Testing six moments of two qubits

X, Y, Z are Pauli matrices. Does any state have these means?
  (a) ⟨X₁⟩ = 0.8, ⟨X₂⟩ = 0.8, ⟨Z₁⟩ = 0, ⟨Z₂⟩ = 0, ⟨X₁X₂⟩ = 1, ⟨Z₁X₂⟩ = 0.2
  (b) ⟨X₁⟩ = 0, ⟨X₂⟩ = 0.6, ⟨Z₁⟩ = −0.6, ⟨Z₂⟩ = −0.2, ⟨X₁X₂⟩ = 0, ⟨Z₁X₂⟩ = −1
  (c) ⟨X₁⟩ = −1, ⟨X₂⟩ = 0.8, ⟨Z₁⟩ = 0, ⟨Z₂⟩ = 0.6, ⟨X₁X₂⟩ = −0.8, ⟨Z₁X₂⟩ = 0
  (d) ⟨X₁⟩ = 0.2, ⟨X₂⟩ = −0.7, ⟨Z₁⟩ = −0.9, ⟨Z₂⟩ = −0.2, ⟨X₁X₂⟩ = −0.3, ⟨Z₁X₂⟩ = 0.9

(a) For A = x₁·X₁ + x₂·Z₁ + x₃·iY₁ + x₄·iY₁X₂ + x₅·Y₁Y₂ with real x, every state has ⟨A†A⟩ = xᵀMx ≥ 0. Here Mᵢⱼ is the real part of ⟨Oᵢ†Oⱼ⟩, for the operators O in A:
  M₁₁ = 1; M₁₂ = 0; M₁₃ = −⟨Z₁⟩; M₁₄ = −⟨Z₁X₂⟩; M₁₅ = 0
  M₂₂ = 1; M₂₃ = ⟨X₁⟩; M₂₄ = ⟨X₁X₂⟩; M₂₅ = 0
  M₃₃ = 1; M₃₄ = ⟨X₂⟩; M₃₅ = 0
  M₄₄ = 1; M₄₅ = ⟨Z₂⟩
  M₅₅ = 1
With the given numbers, M = [[1, 0, 0, −0.2, 0], [0, 1, 0.8, 1, 0], [0, 0.8, 1, 0.8, 0], [−0.2, 1, 0.8, 1, 0], [0, 0, 0, 0, 1]]. No principal 2 × 2 minor is negative. Completing squares,
  5xᵀMx = 5x₅² + (1/5)(5x₁ − x₄)² + (1/5)(5x₂ + 4x₃ + 5x₄)² + (9/5)x₃² − (1/5)x₄².

The squared forms are independent, so a negative coefficient makes xᵀMx negative for some x, and no state has these means. For example, A = X₁ − 3Z₁ + 3iY₁X₂ demands 19 − 6⟨Z₁X₂⟩ − 18⟨X₁X₂⟩ ≥ 0, but 19 − 6·0.2 − 18 = −0.2.

(b) With the given numbers, M = [[1, 0, 0.6, 1, 0], [0, 1, 0, 0, 0], [0.6, 0, 1, 0.6, 0], [1, 0, 0.6, 1, −0.2], [0, 0, 0, −0.2, 1]]. Completing squares,
  5xᵀMx = 5x₂² + (1/5)(−x₄ + 5x₅)² + (1/5)(5x₁ + 3x₃ + 5x₄)² + (16/5)x₃² − (1/5)x₄².

No state has these means: A = 3X₁ − 3iY₁X₂ − Y₁Y₂ demands 19 + 18⟨Z₁X₂⟩ + 6⟨Z₂⟩ ≥ 0, but 19 + 18·(−1) + 6·(−0.2) = −0.2.

(c) With the given numbers, M = [[1, 0, 0, 0, 0], [0, 1, −1, −0.8, 0], [0, −1, 1, 0.8, 0], [0, −0.8, 0.8, 1, 0.6], [0, 0, 0, 0.6, 1]]. Completing squares,
  5xᵀMx = 5x₁² + (1/5)(3x₄ + 5x₅)² + (1/5)(−5x₂ + 5x₃ + 4x₄)².

No square has a negative coefficient, which proves nothing by itself. But the means are those of 2|↑↑⟩ + |↑↓⟩ − 2|↓↑⟩ − |↓↓⟩ (with Z = 1 on ↑), of squared norm 10.

(d) With the given numbers, M = [[1, 0, 0.9, −0.9, 0], [0, 1, 0.2, −0.3, 0], [0.9, 0.2, 1, −0.7, 0], [−0.9, −0.3, −0.7, 1, −0.2], [0, 0, 0, −0.2, 1]]. Completing squares,
  10xᵀMx = (2/5)(−x₄ + 5x₅)² + (1/10)(10x₁ + 9x₃ − 9x₄)² + (1/10)(10x₂ + 2x₃ − 3x₄)² + (1/60)(17x₃ + 6x₄)² − (199/60)x₃².

No state has these means: A = 4X₁ + Z₁ − 2iY₁ + 2iY₁X₂ demands 25 + 16⟨Z₁⟩ − 16⟨Z₁X₂⟩ − 4⟨X₁⟩ + 4⟨X₁X₂⟩ − 8⟨X₂⟩ ≥ 0, but 25 + 16·(−0.9) − 16·0.9 − 4·0.2 + 4·(−0.3) − 8·(−0.7) = −0.2.